A sum of squares for six Majorana fermions with five couplings

The γᵢ are Hermitian, with γᵢγⱼ + γⱼγᵢ = 2δᵢⱼ, and act on 8 states, of both fermion parities. A string is a Hermitian product such as iγ₁γ₂, and squares to 1. Enclose the lowest eigenvalue E₀ of
  (a) H = −3γ₁γ₂γ₃γ₄ + γ₁γ₂γ₄γ₆ + 3γ₁γ₃γ₄γ₅ + 2γ₂γ₃γ₄γ₆ − 3γ₃γ₄γ₅γ₆
  (b) H = −γ₁γ₂γ₃γ₄ + γ₁γ₂γ₄γ₆ + γ₁γ₃γ₄γ₅ − γ₂γ₃γ₄γ₆ + γ₃γ₄γ₅γ₆

Bounds are rounded outwards (lower ones down, upper ones up). Unless stated otherwise, percentages come from the rounded numbers as printed.

(a) Giving each term its own lowest eigenvalue, E₀ ≥ −12. The aim is to write the energy as a constant plus squares A†A, whose means cannot be negative. Take
  A₁ = 2 + 3γ₁γ₂γ₄γ₆ − 2γ₃γ₆
    A₁†A₁ = 17 + 12γ₁γ₂γ₄γ₆ − 12γ₁γ₂γ₃γ₄
  A₂ = 4γ₂ − 6γ₅ + 5γ₁γ₃γ₄ + 5γ₃γ₄γ₆
    A₂†A₂ = 102 − 40γ₁γ₂γ₃γ₄ + 40γ₂γ₃γ₄γ₆ + 60γ₁γ₃γ₄γ₅ − 60γ₃γ₄γ₅γ₆
Let W = 5A₁†A₁ + 3A₂†A₂, and compare it with the energy term by term:
operator | coefficient in W | in 60H
γ₁γ₂γ₃γ₄ | 5·(−12) + 3·(−40) = −180 | −180
γ₁γ₂γ₄γ₆ | 5·12 = 60 | 60
γ₁γ₃γ₄γ₅ | 3·60 = 180 | 180
γ₂γ₃γ₄γ₆ | 3·40 = 120 | 120
γ₃γ₄γ₅γ₆ | 3·(−60) = −180 | −180
1 | 5·17 + 3·102 = 391 | 0
So 60H = W − 391. As ⟨W⟩ ≥ 0, E₀ ≥ −391/60 ≥ −6.5167.

For an upper bound, start from the uniform mixture with γ₁γ₂γ₃γ₄ = γ₃γ₄γ₅γ₆ = 1. With c = cos θ and s = sin θ, U = exp(iθG/2) has U†PU = cP + i·sPG if P anticommutes with G. Apply U in turn for
  G = iγ₃γ₆, c₁ = 24/25, s₁ = 7/25
  G = iγ₁γ₆, c₂ = 40/41, s₂ = −9/41
Only products of the fixed strings have nonzero means in the starting state, so ⟨γ₁γ₂γ₃γ₄⟩ = c₁c₂ = 192/205, ⟨γ₁γ₂γ₄γ₆⟩ = −s₁ = −7/25, ⟨γ₁γ₃γ₄γ₅⟩ = s₂ = −9/41, ⟨γ₂γ₃γ₄γ₆⟩ = −c₁s₂ = 216/1025, ⟨γ₃γ₄γ₅γ₆⟩ = c₂ = 40/41. This gives ⟨H⟩ = −3·(192/205) − 7/25 + 3·(−9/41) + 2·(216/1025) − 3·(40/41) = −1282/205 ≤ −6.2536.

Hence −6.5167 ≤ E₀ ≤ −6.2536, a gap of 4.2% of the trial energy's depth below the spectrum's mean (at 0). Numerically (uncertified) E₀ ≈ −6.5109, so the upper bound has 98% of the slack. Of the unrounded lower bound's slack in the ground state, in shares rounded to add up, the squares in turn hold 74%, 26%.

(b) Term by term, E₀ ≥ −5. Take
  A₁ = 4 − 3γ₂γ₃γ₄γ₆ + 5γ₃γ₄γ₅γ₆ + 4γ₁γ₆
    A₁†A₁ = 66 − 24γ₂γ₃γ₄γ₆ + 40γ₃γ₄γ₅γ₆ − 24γ₁γ₂γ₃γ₄ + 40γ₁γ₃γ₄γ₅
  A₂ = 6γ₄ + 2γ₁γ₂γ₃ + 5γ₁γ₂γ₆ − 2γ₂γ₃γ₆
    A₂†A₂ = 69 − 24γ₁γ₂γ₃γ₄ + 60γ₁γ₂γ₄γ₆ − 24γ₂γ₃γ₄γ₆
Let W = 3A₁†A₁ + 2A₂†A₂:
operator | in W | in 120H
γ₁γ₂γ₃γ₄ | 3·(−24) + 2·(−24) = −120 | −120
γ₁γ₂γ₄γ₆ | 2·60 = 120 | 120
γ₁γ₃γ₄γ₅ | 3·40 = 120 | 120
γ₂γ₃γ₄γ₆ | 3·(−24) + 2·(−24) = −120 | −120
γ₃γ₄γ₅γ₆ | 3·40 = 120 | 120
1 | 3·66 + 2·69 = 336 | 0
So 120H = W − 336. Thus E₀ ≥ −14/5 = −2.8.

For an upper bound, start from the uniform mixture with γ₁γ₂γ₄γ₆ = γ₃γ₄γ₅γ₆ = −1. Apply U in turn for
  G = iγ₃γ₆, c₁ = 21/29, s₁ = −20/29
  G = iγ₁γ₃, c₂ = 12/13, s₂ = 5/13
  G = iγ₁γ₆, c₃ = 24/25, s₃ = 7/25
Then ⟨γ₁γ₂γ₃γ₄⟩ = −s₁c₃ + c₁s₂s₃ = 279/377, ⟨γ₁γ₂γ₄γ₆⟩ = −c₁c₂ = −252/377, ⟨γ₁γ₃γ₄γ₅⟩ = −c₂s₃ = −84/325, ⟨γ₂γ₃γ₄γ₆⟩ = c₁s₂c₃ + s₁s₃ = 28/377, ⟨γ₃γ₄γ₅γ₆⟩ = −c₂c₃ = −288/325. This gives ⟨H⟩ = −279/377 − 252/377 − 84/325 − 28/377 − 288/325 ≤ −2.6273.

Hence −2.8 ≤ E₀ ≤ −2.6273, a gap of 6.6% of the trial energy's depth below the spectrum's mean (at 0). Numerically E₀ ≈ −2.7979, so the upper bound has 99% of the slack. The squares hold 41%, 59%.